A four-state model of the C1–C2 spin correlation in the triaminocyclopropenyl cation, bounded by hand

The triaminocyclopropenyl cation, C₃H₆N₃⁺, is the planar ring C(NH₂)–C(NH₂)–C(NH₂), numbered 1 to 3 in that order, with N4 on C1, N5 on C2 and N6 on C3. The ring atoms lie on a circle in the yz plane, with z pointing from its centre to C1 and numbers increasing from +z towards +y, and outside bonds are radial (120° angles within substituents). Its bonds, and their symmetric copies, are C1–C2 = 1.39, C1–N4 = 1.33 and N–H = 1.01 Å. Take the Coulomb Hamiltonian Ĥ of 8 π electrons (36 more are frozen) in 6 orbitals: π₁² π₂² π₃² π₄² of Hartree–Fock (RHF) in cc-pVDZ, and the 2 virtual π combinations closest to the STO-3G space. A is the C1–C2 spin correlation, the scalar product of the π spins on the two atoms, averaged over its C₂v images. Atomic orbitals are the valence STO-3G functions, projected on the active orbitals and Löwdin-orthogonalized.

Keep only the RHF determinant Φ and the normalized parts π₄² → π₅² of ĤΦ, π₃ → π₆ of AΦ and π₄² → π₆² of ĤΦ. In that order, rounding defines a finite model. With rows separated by semicolons, the energy above Φ's, in 0.01 Eh, is
H = [0, 6, 0, 6; 6, 86, 0, 6; 0, 0, 56, 7; 6, 6, 7, 86],
and A = −0.11648 + 0.001B, with
B = [0, 0, 73, 42; 0, 68, 0, 0; 73, 0, 71, −26; 42, 0, −26, 102].
Enclose ⟨B⟩ in the lowest eigenvector ψ of H, whose eigenvalue is E₀. Bounds are rounded outwards.

The bounds on s² and 2sΔ, and the second proof's energy U, are rounded up before they are used. Widths and the percentage come from the printed numbers.

Without its first row and column, H has Gershgorin discs that start at 86 − 6 = 80, 56 − 7 = 49 and 86 − 6 − 7 = 73. By interlacing, its second eigenvalue is at least β = 49. The discs of B give −115 ≤ B ≤ 170. A trial vector with mean energy U and variance σ² is within an angle of ψ whose sine s obeys s² ≤ σ²/(σ² + (β − U)²). If B has mean b and variance Δ² in it, splitting ψ along and across it gives b − 2sΔ − s²(b + 115) ≤ ⟨B⟩ ≤ b + 2sΔ + s²(170 − b).

Φ itself has U = b = 0, σ² = 6² + 6² = 72 and Δ² = 73² + 42² = 7093. So s² ≤ 72/(72 + 49²) ≈ 0.0292, 2sΔ ≤ 28.8, and ⟨B⟩ lies in [−33, 34].

First-order perturbation theory gives (1, −6/86, 0/56, −6/86), and 20 times that rounds to v = (20, −1, 0, −1). Then v·v = 402, Hv = (−12, 28, −7, 28) and Bv = (−42, −68, 1486, 738), so U = −296/402 ≈ −0.73632, σ² = 1761/402 − U² ≈ 3.8384, b = −1510/402 ≈ −3.756 and Δ² = 2759228/402 − b² ≈ 6850. So s² ≤ 3.8384/(3.8384 + 49.736²) ≈ 0.00155, 2sΔ ≤ 6.52, and ⟨B⟩ lies in [−11, 4].

Correcting each entry but the first by its residual over H_ii − U gives (20, −1 − 27.3/86.7, 7/56.7, −1 − 27.3/86.7), and 5 times that rounds to v = (100, −7, 1, −7). Then v·v = 10099, Hv = (−84, −44, 7, −37) and Bv = (−221, −476, 7553, 3460), so U = −7826/10099 ≈ −0.774928, σ² = 10410/10099 − U² ≈ 0.43028, b = −35435/10099 ≈ −3.509 and Δ² = 69294826/10099 − b² ≈ 6849. So s² ≤ 0.43028/(0.43028 + 49.775²) ≈ 0.000174, 2sΔ ≤ 2.19, and ⟨B⟩ lies in [−5.8, −1.2].

A second proof needs no gap. If H + λB − L is positive, its mean in ψ gives λ⟨B⟩ ≥ L − E₀ ≥ L − U, with U = −0.7749 from the last v. Each L is just under the lowest eigenvalue of H + λB, found numerically, at the best of 12 round λ of each sign. For λ = 0.005 and L = −0.8001 that matrix is [0.8001, 6, 0.365, 6.21; 6, 87.1401, 0, 6; 0.365, 0, 57.1551, 6.87; 6.21, 6, 6.87, 87.3101]. Eliminating from the last row up, exactly but shown rounded, leaves [0.35841, 5.57325, −0.12363; 5.57325, 86.72778, −0.47211; −0.12363, −0.47211, 56.61453], then [0.35814, 5.57221; 5.57221, 86.72384], and finally 0.35814 − 5.57221²/86.72384 ≈ 0.0001. All pivots are positive, so ⟨B⟩ ≥ (−0.8001 + 0.7749)/0.005 = −5.04.

For λ = −0.005 and L = −0.7648 that matrix is [0.7648, 6, −0.365, 5.79; 6, 86.4248, 0, 6; −0.365, 0, 56.4098, 7.13; 5.79, 6, 7.13, 86.2548]. Eliminating from the last row up, exactly but shown rounded, leaves [0.37614, 5.59724, −0.84361; 5.59724, 86.00743, −0.49597; −0.84361, −0.49597, 55.82042], then [0.36339, 5.58974; 5.58974, 86.00303], and finally 0.36339 − 5.58974²/86.00303 ≈ 8×10⁻⁵. All pivots are positive, so ⟨B⟩ ≤ (−0.7648 + 0.7749)/(−0.005) = −2.02.

The second proof's interval is 1.5 times narrower than the first proof's best. Together they put ⟨B⟩ in [−5.04, −2.02], and this model's ⟨A⟩ in [−0.12152, −0.1185]. Diagonalization (uncertified) gives E₀ = −0.7797, a second eigenvalue of 54.4 against β = 49, and ⟨B⟩ = −3.530, of whose size the width is 86%. With all ¹A₁ states of these orbitals, ⟨A⟩ would be −0.1370; the bounds cover neither the truncation nor the rounding.